Energy bounds for the spin-½ Heisenberg–XX chain with correlated random bonds

An infinite chain has spins Sₙ of length ½ (ħ = 1). A bond of type A adds 0.75 Sₙ·Sₙ₊₁ to H, and one of type B adds SˣₙSˣₙ₊₁ + SʸₙSʸₙ₊₁. The letters form a Markov chain: A follows A with probability 2/3, and follows B with probability 1. Bound the ground-state energy per site, e.

Bounds are rounded outwards (lower ones down, upper ones up). Gaps and percentages come from the printed numbers.

A and B have frequencies 3/4 and 1/4. Share each term equally among the windows of three spins that hold it. H is the sum of the windows' operators, so e is at least the mean of their lowest levels.

bonds | frequency | operator | lowest level
AA | 1/2 | 0.375 S₁·S₂ + 0.375 S₂·S₃ | −0.375
AB | 1/4 | 0.375 S₁·S₂ + 0.5 (Sˣ₂Sˣ₃ + Sʸ₂Sʸ₃) | −(1 + 4√7)/32 ≈ −0.3620
BA | 1/4 | 0.5 (Sˣ₁Sˣ₂ + Sʸ₁Sʸ₂) + 0.375 S₂·S₃ | −(1 + 4√7)/32 ≈ −0.3620

So e ≥ −0.3685.

On five spins equal shares give −0.3552. Shares may depend on the word, if they still add up along the chain. These optimized and rounded ones do better:

bonds | frequency | operator | lowest level
AAAA | 2/9 | 0.12 S₁·S₂ + 0.26 S₂·S₃ + 0.24 S₃·S₄ + 0.13 S₄·S₅ | −0.3511
AAAB | 1/9 | 0.12 S₁·S₂ + 0.26 S₂·S₃ + 0.28 S₃·S₄ + 0.2 (Sˣ₄Sˣ₅ + Sʸ₄Sʸ₅) | −0.3728
AABA | 1/6 | 0.12 S₁·S₂ + 0.24 S₂·S₃ + 0.3 (Sˣ₃Sˣ₄ + Sʸ₃Sʸ₄) + 0.11 S₄·S₅ | −0.3177
ABAA | 1/6 | 0.1 S₁·S₂ + 0.3 (Sˣ₂Sˣ₃ + Sʸ₂Sʸ₃) + 0.22 S₃·S₄ + 0.13 S₄·S₅ | −0.3074
ABAB | 1/12 | 0.1 S₁·S₂ + 0.32 (Sˣ₂Sˣ₃ + Sʸ₂Sʸ₃) + 0.26 S₃·S₄ + 0.18 (Sˣ₄Sˣ₅ + Sʸ₄Sʸ₅) | −0.3321
BAAA | 1/9 | 0.2 (Sˣ₁Sˣ₂ + Sʸ₁Sʸ₂) + 0.3 S₂·S₃ + 0.24 S₃·S₄ + 0.13 S₄·S₅ | −0.3802
BAAB | 1/18 | 0.2 (Sˣ₁Sˣ₂ + Sʸ₁Sʸ₂) + 0.3 S₂·S₃ + 0.28 S₃·S₄ + 0.2 (Sˣ₄Sˣ₅ + Sʸ₄Sʸ₅) | −0.4010
BABA | 1/12 | 0.18 (Sˣ₁Sˣ₂ + Sʸ₁Sʸ₂) + 0.28 S₂·S₃ + 0.32 (Sˣ₃Sˣ₄ + Sʸ₃Sʸ₄) + 0.11 S₄·S₅ | −0.3484

So e ≥ −0.3449.

From above, cut the chain into blocks in symmetrized ground states, so that cut bonds average to zero. For example, open blocks have ground energies −0.563 for A, −0.500 for B, −1.212 for AAA, −1.158 for AAB, −1.208 for ABA and −1.110 for BAB. Cuts chosen from left to right, each after seeing the bonds of the longest allowed block and the next bond, give e ≤ −0.273 for blocks of up to 2 spins, −0.296 for 4, −0.305 for 6, −0.310 for 8 and −0.313 for 10.

In the optimized lower bounds below, each window may pass to the next any operator on their common spins, which can beat the shares printed above. A gap is the distance to −0.313, as a fraction of |e| ≈ 0.313.

spins | words | equal shares | gap | optimized | gap | time
3 | 3 | −0.3685 | 18% | −0.3685 | 18% | 0.08 s
4 | 5 | −0.395 | 26% | −0.368 | 18% | 0.3 s
5 | 8 | −0.3552 | 13% | −0.3441 | 9.9% | 0.9 s
6 | 13 | −0.367 | 17% | −0.344 | 9.9% | 3 s

Hence −0.344 ≤ e ≤ −0.313. The lower bound comes from the optimized windows of six spins in this table, by a separate certificate that is not printed. As an uncertified estimate, a matrix-product state on a typical sample of 1500 bonds has −0.327 per site, which suggests that roughly 45% of this gap is the upper bound's.